The N–H midpoint density in H₂NC⁺ from energy bounds alone

H₂NC⁺ is planar (yz), with N–C in that order along the twofold axis z. It has N–H = 1.05 Å, N–C = 1.24 Å and ∠HNC = 121°. Ĥ is the Coulomb Hamiltonian of 8 electrons (6 more are frozen) in 9 orbitals: 4a₁² 1b₂² 1b₁² 5a₁² of Hartree–Fock (RHF) in cc-pVDZ, and the 5 virtual combinations closest to the STO-3G space. Its rounded integrals define a finite-basis problem, not the continuum one. Energies are in mEh, with totals counted from E(RHF) = −93.105 Eh. The Fock levels are 4a₁ −1164 (58% on N), 1b₂ −1046 (62% on N), 1b₁ −846 (72% on N), 5a₁ −816 (92% on C), 2b₂ −180 (87% on C), 2b₁ −83 (73% on C), 6a₁ 168 (64% on H), 3b₂ 299 (55% on H) and 7a₁ 568 (56% on C). Percentages are uncertified weights of orbitals on sets of like atoms and, below, of vectors in excitations i → a of the RHF determinant (only the largest are listed).

ψ is the lowest of 1408 ¹A₁ states (in C₂v), and A is the N–H midpoint density, the density of all electrons halfway between those nuclei, averaged over the 2 such bonds (in a₀⁻³). Operators are projected on these states. Enclose ⟨A⟩ in ψ from the concavity of the lowest energy of Ĥ + λA, using a sharp floor under the second level and these trial states, found anew at each λ in fixed orbitals: Ritz vectors in the Hartree–Fock determinant's Krylov spaces. Bounds are rounded outwards. Widths are taken from the printed bounds; other table entries, intermediate steps and diagnostics use unrounded values.

As exceptions, the worked example's bounds on ⟨A⟩, its δ, each λ* and ratios quoted in the text come from the printed numbers. The Ritz bound U is rounded up, and Temple's L down.

Shell by shell, RHF gives 0.07435 (frozen electrons) + 2×0.06586 (4a₁) + 2×0.09651 (1b₂) + 2×0.00167 (5a₁) ≈ 0.4024. A's spectrum lies between A₋ = 0.074 and A₊ = 0.535. With ψ as a trial state, the lowest ¹A₁ level of Ĥ + λ(A − 0.402) obeys E₀(λ) ≤ E₀(0) + λ(⟨A⟩ − 0.402). So ⟨A⟩ is enclosed by a Ritz bound U ≥ E₀(0) and Temple's L = E − σ²/(β − E) ≤ E₀(±λ), where E and σ are a trial state's mean energy and spread. β is the second level (at λ = 0, 52% 1b₁ → 2b₁) rounded down, and is proved by an untimed Cholesky factorization after lifting the lowest state. λ is in mEh per a₀⁻³.

Krylov 6 (6 functions) has U = −99.79. At λ = 500, L = −104.760 − 36.390²/(297 + 104.760) ≈ −108.06, so ⟨A⟩ ≥ 0.402 + (−108.06 + 99.79)/500 ≈ 0.385. At λ = −500, L = −100.072 − 42.032²/(332 + 100.072) ≈ −104.17, so ⟨A⟩ ≤ 0.402 + (−99.79 + 104.17)/500 ≈ 0.411.
λ | E | σ | β | L | ⟨A⟩
−2000 | −128.57 | 56.7 | 323 | −135.69 | ≤ 0.420
−1000 | −105.22 | 46.7 | 336 | −110.17 | ≤ 0.413
−500 | −100.07 | 42.0 | 332 | −104.17 | ≤ 0.411
−200 | −99.29 | 39.6 | 326 | −102.98 | ≤ 0.418
−100 | −99.44 | 38.8 | 323 | −103.02 | ≤ 0.435
0 | −99.79 | 38.2 | 319 | −103.28 | –
100 | −100.35 | 37.6 | 315 | −103.77 | ≥ 0.362
200 | −101.13 | 37.2 | 311 | −104.48 | ≥ 0.378
500 | −104.76 | 36.4 | 297 | −108.06 | ≥ 0.385
1000 | −115.36 | 37.8 | 266 | −119.11 | ≥ 0.382
2000 | −155.00 | 51.7 | 185 | −162.87 | ≥ 0.370

Summed over excited states, the uncertified curvature −E₀″(0) is χ = 2×0.0290²/420 (52% 1b₁ → 2b₁) + 2×0.0386²/928 (34% 5a₁ → 7a₁) + 2×0.0227²/1046 (36% 1b₁² → 2b₂ 3b₂) + 2×0.0442²/1076 (30% 1b₂ 5a₁ → 2b₂ 6a₁) + … ≈ 2.14×10⁻⁵. If the uncertainty δ = U − L(0) = 3.49 and χ stayed constant, ±λ would give a width of 2δ/λ + χλ, which is least, 0.024, at λ* = √(6.98/(2.14×10⁻⁵)) ≈ 570. Of the actual 0.026, rounding aside, about 44% comes from the errors of L, 42% from curvature and the rest from the error of U. Upper bounds E cannot replace L: doing so at λ = ±20 would claim [0.39723, 0.39765], and miss the true 0.39776.

For each trial space, trying round λ in a range set by λ*, the excitation gap and A's spread, and with the width in units of 0.00467, the distance from RHF's 0.40243 to the uncertified true 0.39776:
trial | dimension | ms each | δ | λ* | best λ tried | lower | upper | width
RHF | 1 | <0.1 | 520 | 7000 | ±2000 | A₋ | A₊ | 99
Krylov 2 | 2 | 2 | 81 | 2800 | ±2000 | 0.29 | 0.47 | 39
Krylov 4 | 4 | 3 | 19 | 1300 | ±1000 | 0.364 | 0.429 | 14
Krylov 6 | 6 | 4 | 3.5 | 570 | ±500 | 0.385 | 0.411 | 5.6
Krylov 8 | 8 | 6 | 0.67 | 250 | ±200 | 0.392 | 0.404 | 2.6
Krylov 12 | 12 | 8 | 0.011 | 32 | ±50 | 0.3970 | 0.3986 | 0.34
Krylov 16 | 16 | 11 | 0.00025 | 4.8 | ±5 | 0.39765 | 0.39787 | 0.047

From Krylov 6 to Krylov 16, δ shrinks 14000-fold and the width 120-fold. The RHF value, 0.402433, is first excluded by Krylov 12, and Krylov 16 proves that correlation in this space lowers ⟨A⟩ by 0.00456 to 0.00479 a₀⁻³. Of the uncertified shift, −0.00467, changes of occupation (chiefly 1b₂ −0.025, 1b₁ −0.047, 5a₁ −0.065, 2b₂ +0.055 and 2b₁ +0.060) supply −0.00291. The other −0.00176 is off-diagonal, A_pq times the density matrix, with its largest terms from 1b₂–3b₂ (2×0.0621×(−0.0116) ≈ −0.0014), 1b₂–2b₂ (2×0.0176×(−0.0178) ≈ −0.00063) and 5a₁–6a₁ (2×0.00590×(−0.0300) ≈ −0.00035).

Varying N–C, with new orbitals but λ kept near its best value above, Krylov 16 gives:
N–C | RHF value | β − U | δ | λ | lower | upper
1.10 Å | 0.3984 | 469 | 0.00011 | ±2 | 0.39331 | 0.39348
1.24 Å | 0.4024 | 420 | 0.00025 | ±5 | 0.39765 | 0.39787
1.50 Å | 0.4062 | 282 | 0.0031 | ±20 | 0.40293 | 0.40363
1.70 Å | 0.4059 | 201 | 0.014 | ±20 | 0.4046 | 0.4064
2.00 Å | 0.3986 | 134 | 0.12 | ±20 | 0.399 | 0.412

So ⟨A⟩ rises at each step up to 1.70 Å.